Five spins coupled to three boson modes

X and Z are Pauli matrices, a string is a product of them, and a₁, a₂ and a₃ annihilate bosons. Enclose the lowest eigenvalue E₀ of
  (a) H = −4X₁ − X₂ − 2X₃ − 4X₄ − 3X₅ + a₁†a₁ + (a₁ + a₁†)(Z₁ + Z₂ + Z₃ + 2Z₄) + a₂†a₂ + (a₂ + a₂†)(2Z₁ + Z₃ − Z₅) + 2a₃†a₃ + (a₃ + a₃†)(2Z₄ + Z₅)
  (b) H = −3X₁ − 2X₂ − 2X₃ − 3X₄ − 3X₅ + a₁†a₁ + (a₁ + a₁†)(2Z₁ + Z₂ + 2Z₃ + 2Z₄) + 4a₂†a₂ + (a₂ + a₂†)(2Z₁ + Z₃ + Z₅) + a₃†a₃ + (a₃ + a₃†)(−Z₄ + 2Z₅)
  (c) H = −3X₁ − 3X₂ − X₃ − X₄ − 4X₅ + a₁†a₁ + (a₁ + a₁†)(2Z₁ + 2Z₂ + Z₃ + Z₄) + a₂†a₂ + (a₂ + a₂†)(2Z₁ + Z₃ + 2Z₅) + 2a₃†a₃ + (a₃ + a₃†)(Z₄ + Z₅)

Bounds are rounded outwards (lower ones down, upper ones up). Percentages come from the rounded numbers as printed.

(a) A mode of frequency ω that couples to a spin operator Q has ωa†a + (a + a†)Q = ω(a + Q/ω)†(a + Q/ω) − Q²/ω. The first term is nonnegative, and is dropped. Here Q²/ω is
  (Z₁ + Z₂ + Z₃ + 2Z₄)²/1 = 7 + 2Z₁Z₂ + 2Z₁Z₃ + 4Z₁Z₄ + 2Z₂Z₃ + 4Z₂Z₄ + 4Z₃Z₄, for a₁
  (2Z₁ + Z₃ − Z₅)²/1 = 6 + 4Z₁Z₃ − 4Z₁Z₅ − 2Z₃Z₅, for a₂
  (2Z₄ + Z₅)²/2 = 5/2 + 2Z₄Z₅, for a₃
so H ≥ −31/2 + K, with K = −4X₁ − X₂ − 2X₃ − 4X₄ − 3X₅ − 2Z₁Z₂ − 6Z₁Z₃ − 4Z₁Z₄ − 2Z₂Z₃ − 4Z₂Z₄ − 4Z₃Z₄ + 4Z₁Z₅ + 2Z₃Z₅ − 2Z₄Z₅. On any set of mutually anticommuting strings P, Σ⟨P⟩² ≤ 1, because the operator Σ⟨P⟩P has the mean Σ⟨P⟩² and squares to that same number. These inequalities can be added with weights. The weighted sets
  1 × {X₁, Z₁Z₂}
  3 × {X₁, Z₁Z₃}
  1 × {X₂, Z₂Z₃}
  2 × {X₄, Z₁Z₄}
  2 × {X₄, Z₂Z₄}
  2 × {X₃, Z₃Z₄}
  2 × {X₅, Z₁Z₅}
  1 × {X₅, Z₃Z₅}
  1 × {X₄, Z₄Z₅}
add up to 4⟨X₁⟩² + ⟨X₂⟩² + 2⟨X₃⟩² + 5⟨X₄⟩² + 3⟨X₅⟩² + ⟨Z₁Z₂⟩² + 3⟨Z₁Z₃⟩² + 2⟨Z₁Z₄⟩² + ⟨Z₂Z₃⟩² + 2⟨Z₂Z₄⟩² + 2⟨Z₃Z₄⟩² + 2⟨Z₁Z₅⟩² + ⟨Z₃Z₅⟩² + ⟨Z₄Z₅⟩² ≤ 15. By Cauchy–Schwarz, with each squared coupling divided by its coefficient in that sum,
  ⟨K⟩² ≤ 15·(16/4 + 1 + 4/2 + 16/5 + 9/3 + 4 + 36/3 + 16/2 + 4 + 16/2 + 16/2 + 16/2 + 4 + 4) = 1098,
so E₀ ≥ −31/2 − 3√122 ≥ −48.6361.

For an upper bound, give the spins (⟨Z⟩, ⟨X⟩) = (−0.96, 0.28), (−1, 0), (−1, 0), (−0.96, 0.28), (0.96, 0.28), so that ⟨Q⟩ is −4.88 for a₁, −3.88 for a₂ and −0.96 for a₃. A coherent state with a = −⟨Q⟩/ω adds −⟨Q⟩²/ω, and ⟨H⟩ = −4·0.28 − 4·0.28 − 3·0.28 − 23.8144 − 15.0544 − 0.5·0.9216 = −42.4096.

Hence −48.6361 ≤ E₀ ≤ −42.4096, a gap of 15% of the trial energy's depth below the mean over all spin states with no bosons (at 0).

(b) Here Q²/ω is
  (2Z₁ + Z₂ + 2Z₃ + 2Z₄)²/1 = 13 + 4Z₁Z₂ + 8Z₁Z₃ + 8Z₁Z₄ + 4Z₂Z₃ + 4Z₂Z₄ + 8Z₃Z₄, for a₁
  (2Z₁ + Z₃ + Z₅)²/4 = 3/2 + Z₁Z₃ + Z₁Z₅ + (1/2)Z₃Z₅, for a₂
  (−Z₄ + 2Z₅)²/1 = 5 − 4Z₄Z₅, for a₃
so H ≥ −39/2 + K, with K = −3X₁ − 2X₂ − 2X₃ − 3X₄ − 3X₅ − 4Z₁Z₂ − 9Z₁Z₃ − 8Z₁Z₄ − 4Z₂Z₃ − 4Z₂Z₄ − 8Z₃Z₄ − Z₁Z₅ − (1/2)Z₃Z₅ + 4Z₄Z₅. The weighted sets
  4 × {X₁, Z₁Z₂}
  7 × {X₁, Z₁Z₃}
  2 × {X₃, Z₁Z₃}
  4 × {X₂, Z₂Z₃}
  8 × {X₄, Z₁Z₄}
  3 × {X₂, Z₂Z₄}
  1 × {X₄, Z₂Z₄}
  6 × {X₃, Z₃Z₄}
  2 × {X₄, Z₃Z₄}
  1 × {X₅, Z₁Z₅}
  1 × {X₅, Z₃Z₅}
  4 × {X₅, Z₄Z₅}
add up to 11⟨X₁⟩² + 7⟨X₂⟩² + 8⟨X₃⟩² + 11⟨X₄⟩² + 6⟨X₅⟩² + 4⟨Z₁Z₂⟩² + 9⟨Z₁Z₃⟩² + 8⟨Z₁Z₄⟩² + 4⟨Z₂Z₃⟩² + 4⟨Z₂Z₄⟩² + 8⟨Z₃Z₄⟩² + ⟨Z₁Z₅⟩² + ⟨Z₃Z₅⟩² + 4⟨Z₄Z₅⟩² ≤ 43. By Cauchy–Schwarz,
  ⟨K⟩² ≤ 43·(9/11 + 4/7 + 4/8 + 9/11 + 9/6 + 16/4 + 81/9 + 64/8 + 16/4 + 16/4 + 64/8 + 1 + (1/4)/1 + 16/4) = 615287/308,
so E₀ ≥ −64.1955.

For an upper bound, give the spins (⟨Z⟩, ⟨X⟩) = (1, 0), (0.96, 0.28), (1, 0), (1, 0), (−0.96, 0.28), so that ⟨Q⟩ is 6.96 for a₁, 2.04 for a₂ and −2.92 for a₃. Then ⟨H⟩ = −2·0.28 − 3·0.28 − 48.4416 − 0.25·4.1616 − 8.5264 = −59.4084.

Hence −64.1955 ≤ E₀ ≤ −59.4084, a gap of 8.1% of the trial energy's depth below the mean over all spin states with no bosons (at 0).

(c) Here Q²/ω is
  (2Z₁ + 2Z₂ + Z₃ + Z₄)²/1 = 10 + 8Z₁Z₂ + 4Z₁Z₃ + 4Z₁Z₄ + 4Z₂Z₃ + 4Z₂Z₄ + 2Z₃Z₄, for a₁
  (2Z₁ + Z₃ + 2Z₅)²/1 = 9 + 4Z₁Z₃ + 8Z₁Z₅ + 4Z₃Z₅, for a₂
  (Z₄ + Z₅)²/2 = 1 + Z₄Z₅, for a₃
so H ≥ −20 + K, with K = −3X₁ − 3X₂ − X₃ − X₄ − 4X₅ − 8Z₁Z₂ − 8Z₁Z₃ − 4Z₁Z₄ − 4Z₂Z₃ − 4Z₂Z₄ − 2Z₃Z₄ − 8Z₁Z₅ − 4Z₃Z₅ − Z₄Z₅. The weighted sets
  5 × {X₁, Z₁Z₂}
  3 × {X₂, Z₁Z₂}
  6 × {X₁, Z₁Z₃}
  2 × {X₃, Z₁Z₃}
  4 × {X₂, Z₂Z₃}
  4 × {X₄, Z₁Z₄}
  4 × {X₂, Z₂Z₄}
  2 × {X₃, Z₃Z₄}
  8 × {X₅, Z₁Z₅}
  4 × {X₅, Z₃Z₅}
  1 × {X₅, Z₄Z₅}
add up to 11⟨X₁⟩² + 11⟨X₂⟩² + 4⟨X₃⟩² + 4⟨X₄⟩² + 13⟨X₅⟩² + 8⟨Z₁Z₂⟩² + 8⟨Z₁Z₃⟩² + 4⟨Z₁Z₄⟩² + 4⟨Z₂Z₃⟩² + 4⟨Z₂Z₄⟩² + 2⟨Z₃Z₄⟩² + 8⟨Z₁Z₅⟩² + 4⟨Z₃Z₅⟩² + ⟨Z₄Z₅⟩² ≤ 43. By Cauchy–Schwarz,
  ⟨K⟩² ≤ 43·(9/11 + 9/11 + 1/4 + 1/4 + 16/13 + 64/8 + 64/8 + 16/4 + 16/4 + 16/4 + 4/2 + 64/8 + 16/4 + 1) = 570223/286,
so E₀ ≥ −64.6519.

For an upper bound, give the spins (⟨Z⟩, ⟨X⟩) = (1, 0), (1, 0), (1, 0), (1, 0), (0.96, 0.28), so that ⟨Q⟩ is 6 for a₁, 4.92 for a₂ and 1.96 for a₃. Then ⟨H⟩ = −4·0.28 − 36 − 24.2064 − 0.5·3.8416 = −63.2472.

Hence −64.6519 ≤ E₀ ≤ −63.2472, a gap of 2.2% of the trial energy's depth below the mean over all spin states with no bosons (at 0).